Error bounds on the quadrupole moment Θ_zz of stibine

Stibine, SbH₃, has three equal bonds from Sb, spaced evenly about the z axis at the polar angle ∠HSbz, one of them in the yz plane. It has Sb–H = 1.72 Å and ∠HSbz = 56°. Ĥ is the Coulomb Hamiltonian of 8 electrons (18 more are frozen) in 8 orbitals: 4a₁² 4e⁴ 5a₁² of Hartree–Fock (RHF) in def2-TZVP (whose core potential replaces a further 28 electrons, not counted in the labels), and the span of their 4 most occupied MP2 natural virtuals. Its rounded integrals define a finite-basis problem, not the continuum one. Energies are in mEh, with totals counted from E(RHF) = −240.980 Eh. The Fock levels are 4a₁ −747, 4e −461, 5a₁ −360, 5e 229, 6a₁ 407 and 7a₁ 433. Percentages are uncertified weights of vectors in excitations i → a of the RHF determinant (only the largest are listed).

ψ is the lowest of 924 ¹A′ states (in Cs), and A is the quadrupole moment Θ_zz, ½Σq(3z² − r²) over all charges q, about the centre of nuclear charge (in ea₀²). Operators are projected on these states. Enclose ⟨A⟩ in ψ from the means E, a and standard deviations σ, Δ of Ĥ, A in trial states φ: Ritz vectors in the Hartree–Fock determinant's Krylov spaces. A sharp floor under the second level may be used. Bounds are rounded outwards. Widths are taken from the printed bounds; other table entries, intermediate steps and diagnostics use unrounded values.

As an exception, ratios quoted in the text come from the printed numbers. Bounds on sin θ and the margin after ± are rounded up, and the worst-case cos θ down.

The one-electron matrix of A has the rounded eigenvalues −5.25, −3.44, 0.24 (×2), 0.42, 1.57 (×2), 2.18, and the nuclei and frozen electrons add −1.98. Filling the unrounded ones from either end with 4 pairs gives A₋ = −18.4 ≤ A ≤ A₊ = 9.5. Shell by shell, RHF gives −1.976 (nuclei and frozen electrons) + 2×0.151 (4a₁) + 4×1.277 (4e) − 2×2.709 (5a₁) ≈ −1.98. The determinant's Δ² = 2×2.45² (4a₁ → 7a₁) + 2×1.83² (4a₁ → 6a₁) + 2×1.61² (5a₁ → 6a₁) + 4×0.547² (4e → 5e) + 2×0.400² (5a₁ → 7a₁) ≈ 5.04², and its σ² = 246² is 19% 4e² → 5e², 12% 4e 5a₁ → 5e 7a₁ and 8.9% 5a₁² → 5e². The second ¹A′ level (81% 5a₁ → 5e), rounded down, is β = 291. A verified Cholesky factorization of Ĥ − β plus a rank-one term proves that only ψ lies below it (this step needs the whole matrix, and is not timed below).

Write ψ = φ cos θ + χ sin θ, with χ ⊥ φ. Any admixture of levels above β adds to the spread of φ's energy, so (Temple, Eckart) tan θ ≤ σ/(β − E), which for Krylov 2 is 89.23/(291 + 51.5): at worst, sin θ = 0.2522 and cos θ = 0.9676. If B ⪰ 0 has mean b in φ, Cauchy–Schwarz gives ⟨B⟩ ≥ ⟨ψ|B|φ⟩²/b ≥ (b cos θ − Δ sin θ)²/b for a positive bracket (Weinhold). Here a = −1.99 and Δ = 4.877. For B = A + 18.4 the bracket is 16.41×0.9676 − 4.877×0.2522 = 14.65, so ⟨A⟩ ≥ −18.4 + 14.65²/16.41 ≈ −5.4. For B = 9.5 − A the bracket is 11.49×0.9676 − 4.877×0.2522 = 9.89, so ⟨A⟩ ≤ 9.5 − 9.89²/11.49 ≈ 1.0. Without Δ, the bound a ± (A₊ − A₋) sin θ = −1.99 ± 7.04 is 2.2 times as wide.

The same steps for each trial state, with the milliseconds taken to find it, give:
φ | dimension | ms | E | σ | a | Δ | sin θ ≤ | lower | upper
RHF | 1 | <0.1 | 0.0 | 246 | −1.98 | 5.04 | 0.646 | −13.2 | 6.9
Krylov 2 | 2 | 2 | −51.5 | 89.2 | −1.99 | 4.88 | 0.253 | −5.4 | 1.0
Krylov 4 | 4 | 3 | −57.0 | 21.0 | −1.95 | 4.94 | 0.0603 | −2.6 | −1.3
Krylov 6 | 6 | 4 | −57.4 | 7.12 | −1.90 | 4.94 | 0.0205 | −2.12 | −1.69
Krylov 8 | 8 | 5 | −57.4 | 2.29 | −1.88 | 4.94 | 0.00657 | −1.95 | −1.81
Krylov 12 | 12 | 7 | −57.4 | 0.0764 | −1.8741 | 4.94 | 0.000220 | −1.8763 | −1.8719

The RHF value, −1.98354, is first excluded by Krylov 8, and Krylov 12 proves that correlation in this space raises ⟨A⟩ by 0.1072 to 0.1117 ea₀². ⟨A⟩ is negative, as Krylov 4 is the first to prove. The width at Krylov 12 is 4.0% of 0.110, the distance from RHF's −1.984 to the uncertified true −1.874.

Diagonalization (uncertified) gives E₀ = −57.42 and ⟨A⟩ = −1.87399, and locates the slack. For some of the trial states, the table compares the bound on sin θ that an exact E₀ would allow with the true value, and then shows what the error χ is made of and how much it changes ⟨A⟩:
φ | E − E₀ | Eckart's √((E − E₀)/(β − E₀)) | true sin θ | χ | cosine of χ and (A − a)φ | linear term, sin 2θ ⟨χ, Aφ⟩ | ⟨A⟩ − a
Krylov 2 | 5.9 | 0.14 | 0.080 | 58% doubles | 0.15 | 0.11 | 0.12
Krylov 4 | 0.37 | 0.033 | 0.024 | 66% singles | 0.30 | 0.071 | 0.071
Krylov 6 | 0.043 | 0.012 | 0.0082 | 77% singles | 0.35 | 0.029 | 0.029
Krylov 8 | 0.0030 | 0.0030 | 0.0017 | 53% singles | 0.37 | 0.0061 | 0.0061

At Krylov 4, the bound on sin θ is 2.5 times the truth: it allows for an error only 348 above E₀, while the root-mean-square excitation is 869.

With Krylov 12's sin θ ≤ 0.000220, other observables are bounded too:
observable | range | RHF | a | Δ | lower | upper
spatial extent, Σr² over the 8 active electrons, about the centre of nuclear charge (in a₀²) | [54.5, 98.2] | 76.8139 | 76.5084 | 6.53 | 76.5055 | 76.5113
number of promoted electrons, the total occupation of the orbitals that RHF leaves empty | [0, 8] | 0 | 0.11576 | 0.475 | 0.11554 | 0.11597

Varying Sb–H, with new orbitals, Krylov 12 gives:
Sb–H | β − E | σ | sin θ ≤ | range | a | Δ | lower | upper
1.72 Å | 348 | 0.0764 | 0.000220 | [−18.4, 9.5] | −1.8741 | 4.94 | −1.8763 | −1.8719
2.00 Å | 285 | 0.206 | 0.000725 | [−18.2, 10.1] | −1.227 | 5.34 | −1.235 | −1.219
2.30 Å | 213 | 0.503 | 0.00236 | [−18, 11] | −0.454 | 5.58 | −0.481 | −0.427
2.80 Å | 115 | 2.25 | 0.0196 | [−17.6, 12] | 0.42 | 5.49 | 0.20 | 0.65

So ⟨A⟩ rises at each step from 1.72 Å to 2.80 Å, and it has opposite signs at 2.30 Å and 2.80 Å.